Envelope bounds from Coulomb and oscillator tangents

(a) A particle in two dimensions has H = −∇² + V with V = 4r² + ln r (ħ²/2m = 1). E(n, ℓ) is the level with n radial nodes and angular momentum ℓ. Enclose E(0, 2), E(0, 8) and E(2, 1).
(b) As in (a), with V = 4r² + 2 ln r.
(c) As in (a), with V = 4r² + 8 ln r.

Bounds are rounded outwards (lower ones down, upper ones up). Percentage gaps come from the rounded numbers as printed.

(a) Here V′ = 8r + 1/r, and
  (r²V′)′ = 24r² + 1 ≥ 0
  (V′/r)′ = −2/r³ ≤ 0
So V is convex in −1/r and concave in r². It lies above each tangent A − Z/r, with levels A − Z²/(2n + 2ℓ + 1)², and below each tangent B + ω²r², with levels B + ω(4n + 2ℓ + 2).

E(0, 2). The best Coulomb contact solves r³V′ = 25/2, near r = 1.09. At r = 9/8, Z = r²V′ = 801/64 and A = V + rV′ = 259/16 + ln(9/8), so E ≥ 259/16 + ln(9/8) − (801/320)² > 10.0. For the oscillator r³V′ = 18 near 1.20. At r = 5/4, ω² = V′/(2r) = 108/25 and B = V − rV′/2 = ln(5/4) − 1/2, so E ≤ ln(5/4) − 1/2 + 6√(108/25) < 12.2.

E(0, 8). The best Coulomb contact solves r³V′ = 289/2, near r = 2.05. At r = 2, Z = r²V′ = 66 and A = V + rV′ = 49 + ln 2, so E ≥ 49 + ln 2 − (66/17)² = 9805/289 + ln 2 > 34.6. For the oscillator r³V′ = 162 near 2.11. At r = 13/6, ω² = V′/(2r) = 694/169 and B = V − rV′/2 = ln(13/6) − 1/2, so E ≤ ln(13/6) − 1/2 + 18√(694/169) < 36.8.

E(2, 1). The best Coulomb contact solves r³V′ = 49/2, near r = 1.30. At r = 4/3, Z = r²V′ = 548/27 and A = V + rV′ = 67/3 + ln(4/3), so E ≥ 67/3 + ln(4/3) − (548/189)² > 14.2. For the oscillator r³V′ = 72 near 1.71. At r = 5/3, ω² = V′/(2r) = 209/50 and B = V − rV′/2 = ln(5/3) − 1/2, so E ≤ ln(5/3) − 1/2 + 12√(209/50) < 24.6.

The bounds, and their gap as a share of the state's kinetic energy, are
level | lower | upper | numerical (uncertified) | kinetic energy (uncertified) | gap
E(0, 2) | 10.0 | 12.2 | 12.10 | 6.26 | 35%
E(0, 8) | 34.6 | 36.8 | 36.72 | 18.3 | 12%
E(2, 1) | 14.2 | 24.6 | 24.28 | 12.3 | 85%

(b) Here V′ = 8r + 2/r, and
  (r²V′)′ = 24r² + 2 ≥ 0
  (V′/r)′ = −4/r³ ≤ 0
So V is convex in −1/r and concave in r².

E(0, 2). The best Coulomb contact solves r³V′ = 25/2, near r = 1.06. At r = 11/10, Z = r²V′ = 1606/125 and A = V + rV′ = 413/25 + 2 ln(11/10), so E ≥ 413/25 + 2 ln(11/10) − (1606/625)² > 10.1. For the oscillator r³V′ = 18 near 1.17. At r = 5/4, ω² = V′/(2r) = 116/25 and B = V − rV′/2 = 2 ln(5/4) − 1, so E ≤ 2 ln(5/4) − 1 + 6√(116/25) < 12.4.

E(0, 8). The best Coulomb contact solves r³V′ = 289/2, near r = 2.03. At r = 2, Z = r²V′ = 68 and A = V + rV′ = 50 + 2 ln 2, so E ≥ 50 + 2 ln 2 − 4² = 34 + 2 ln 2 > 35.3. For the oscillator r³V′ = 162 near 2.09. At r = 13/6, ω² = V′/(2r) = 712/169 and B = V − rV′/2 = 2 ln(13/6) − 1, so E ≤ 2 ln(13/6) − 1 + 18√(712/169) < 37.5.

E(2, 1). The best Coulomb contact solves r³V′ = 49/2, near r = 1.28. At r = 4/3, Z = r²V′ = 584/27 and A = V + rV′ = 70/3 + 2 ln(4/3), so E ≥ 70/3 + 2 ln(4/3) − (584/189)² > 14.3. For the oscillator r³V′ = 72 near 1.70. At r = 3/2, ω² = V′/(2r) = 40/9 and B = V − rV′/2 = 2 ln(3/2) − 1, so E ≤ 2 ln(3/2) − 1 + 12√(40/9) < 25.2.

The bounds, and their gap as a share of the state's kinetic energy, are
level | lower | upper | numerical (uncertified) | kinetic energy (uncertified) | gap
E(0, 2) | 10.1 | 12.4 | 12.18 | 6.52 | 35%
E(0, 8) | 35.3 | 37.5 | 37.43 | 18.5 | 12%
E(2, 1) | 14.3 | 25.2 | 24.54 | 12.5 | 87%

(c) Here V′ = 8r + 8/r, and
  (r²V′)′ = 24r² + 8 ≥ 0
  (V′/r)′ = −16/r³ ≤ 0
So V is convex in −1/r and concave in r².

E(0, 2). The best Coulomb contact solves r³V′ = 25/2, near r = 0.920. At r = 7/8, Z = r²V′ = 791/64 and A = V + rV′ = 275/16 + 8 ln(7/8), so E ≥ 275/16 + 8 ln(7/8) − (791/320)² > 10.0. For the oscillator r³V′ = 18 near 1.04. At r = 1, ω² = V′/(2r) = 8 and B = V − rV′/2 = −4, so E ≤ −4 + 6√8 = 12√2 − 4 < 13.0.

E(0, 8). The best Coulomb contact solves r³V′ = 289/2, near r = 1.94. At r = 19/10, Z = r²V′ = 8759/125 and A = V + rV′ = 1283/25 + 8 ln(19/10), so E ≥ 1283/25 + 8 ln(19/10) − (8759/2125)² > 39.4. For the oscillator r³V′ = 162 near 2.01. At r = 2, ω² = V′/(2r) = 5 and B = V − rV′/2 = 8 ln 2 − 4, so E ≤ 8 ln 2 − 4 + 18√5 < 41.8.

E(2, 1). The best Coulomb contact solves r³V′ = 49/2, near r = 1.15. At r = 5/4, Z = r²V′ = 205/8 and A = V + rV′ = 107/4 + 8 ln(5/4), so E ≥ 107/4 + 8 ln(5/4) − (205/56)² > 15.1. For the oscillator r³V′ = 72 near 1.59. At r = 3/2, ω² = V′/(2r) = 52/9 and B = V − rV′/2 = 8 ln(3/2) − 4, so E ≤ 8 ln(3/2) − 4 + 12√(52/9) < 28.1.

The bounds, and their gap as a share of the state's kinetic energy, are
level | lower | upper | numerical (uncertified) | kinetic energy (uncertified) | gap
E(0, 2) | 10.0 | 13.0 | 12.22 | 8.34 | 36%
E(0, 8) | 39.4 | 41.8 | 41.56 | 20.1 | 12%
E(2, 1) | 15.1 | 28.1 | 25.96 | 14.1 | 92%